Bounds on the torsion barrier of H₂BCH₂

H₂BCH₂ has the twofold axis z pointing from B to C, and its two ends twisted by τ from the planar (yz) form. The geometries, and the symmetries whose lowest states are wanted, are (each labelled in its own group):
τ | B–H | B–C | C–H′ | ∠HBC | ∠H′CB | state | configuration
0° | 1.21 Å | 1.53 Å | 1.10 Å | 120° | 123° | ²B₁ in C₂v | 1b₂² 5a₁² 2b₂² 1b₁¹
45° | 1.21 Å | 1.51 Å | 1.10 Å | 121° | 123° | ²B in C₂ | 1b² 5a² 2b² 3b¹
90° | 1.22 Å | 1.53 Å | 1.10 Å | 122° | 123° | ²B₂ in C₂v | 1b₁² 5a₁² 1b₂² 2b₂¹

At each geometry Ĥ is the Coulomb Hamiltonian of 7 electrons (8 more are frozen) in 8 orbitals: the highest occupied orbitals of restricted Hartree–Fock in cc-pVDZ, and the virtual combinations that complete the STO-3G space by largest overlap, less the highest 2. Its rounded integrals define a finite-basis problem, not the continuum one. Bound the energy differences, in mEh, from k Lanczos steps on each Hartree–Fock (HF) determinant. Bounds are rounded outwards. Widths are taken from the printed bounds; other table entries, intermediate steps and diagnostics use unrounded values.

As exceptions, Ritz differences, bounds on differences and percentages based on them come from bounds that are already rounded. The percentage after “at least” is rounded down.

Count each spectrum from its own HF energy (−64.826 Eh at 0°), so that the first Lanczos element is a₁ = 0. Later diagonal elements are a_k, and off-diagonal ones b_k. β is the second level rounded down, proved by an untimed Cholesky factorization of the whole matrix with its lowest state lifted. Percentages are the largest uncertified weights of excitations.
τ | HF energy | states | second level | β | largest part of b₁² | b₁ | a₂ | b₂
0° | 0 | 580 | 97% 1b₁ → 2b₁ | 331 | 19% 1b₂² → 3b₂² | 163.50 | 1603.86 | 309.15
45° | 6.71561 | 1182 | 63% 2b → 3b | 177 | 17% 1b² → 5b² | 165.30 | 1602.47 | 344.45
90° | 16.14287 | 580 | 88% 1b₂ → 2b₂ | 348 | 38% 1b₁² → 3b₁² | 175.56 | 1667.87 | 321.01

The lowest Ritz value U is an upper bound, and Temple's U − σ²/(β − U) a lower one. Lehmann's, the best from the same moments, is the lowest level after adding the diagonal element that makes β an eigenvalue. Take k = 2. At 0°, U = 1603.86/2 − √(1603.86²/4 + 163.50²) ≈ −16.50, with the residual σ = 309.15×16.50/√(163.50² + 16.50²) = 31.04, so Temple gives −16.50 − 31.04²/347.50 ≈ −19.3. Lehmann's extra element is 331 + 309.15²/(1603.86 − 331 + 163.50²/331) = 401.6, which gives −19.2. At 90°, U = 1667.87/2 − √(1667.87²/4 + 175.56²) ≈ −18.28, with the residual σ = 321.01×18.28/√(175.56² + 18.28²) = 33.25, so Temple gives −18.28 − 33.25²/366.28 ≈ −21.3. Lehmann's extra element is 348 + 321.01²/(1667.87 − 348 + 175.56²/348) = 421.2, which gives −21.2.

To enclose the difference between 90° and 0° (uncertified, 14.13), start from that of the HF energies, add a bound on the first one's correlation energy, and subtract the opposite bound on the second's. The correlation energies shown use Lehmann's bound:
k | ms | correlation, 0° | correlation, 90° | Ritz difference (no bound) | Temple | Lehmann | width/difference
1 | 1 | [−80.8, 0] | [−88.6, 0] | 16.1 | [−72.5, 97.0] | [−72.5, 97.0] | 12
2 | 2 | [−19.2, −16.4] | [−21.2, −18.2] | 14.3 | [11.2, 17.3] | [11.3, 17.2] | 0.42
3 | 3 | [−17.36, −16.95] | [−19.50, −18.88] | 14.21 | [13.36, 14.72] | [13.59, 14.63] | 0.074
4 | 3 | [−17.121, −17.041] | [−19.15, −19.03] | 14.15 | [14.003, 14.260] | [14.033, 14.234] | 0.014
6 | 5 | [−17.069, −17.064] | [−19.084, −19.073] | 14.13 | [14.115, 14.141] | [14.122, 14.139] | 0.0012

Against the uncertified −17.0656 and −19.079, the printed upper bounds at k = 4 are off by 0.0246 and 0.049, which cancel to 0.0244 in their difference. In the enclosure they add, along with Lehmann's 0.0554 and 0.071, to 0.2 before its own rounding. The first row to prove that 90° lies above 0° is k = 2. Correlation within this space lowers the difference by at least 12%.

τ | largest weights (uncertified) | correlation, k = 6 | above 0° | kJ/mol | CCSD(T), kJ/mol
0° | 99% ROHF | [−17.069, −17.064] | 0 | 0 | 0
45° | 99% ROHF | [−18.12, −17.99] | [5.659, 5.795] | [14.85, 15.22] | 13
90° | 99% ROHF | [−19.084, −19.073] | [14.122, 14.139] | [37.07, 37.13] | 41.2

No other symmetry of the same spin in this space falls below these bounds. So in this model any path from 0° through the 90° geometry climbs at least 37.07 kJ/mol; other paths are not bounded. The last column, uncertified, correlates the valence electrons in all of cc-pVDZ. It puts 90° 11% above the middle of its interval, an effect of the small space that the bounds do not cover.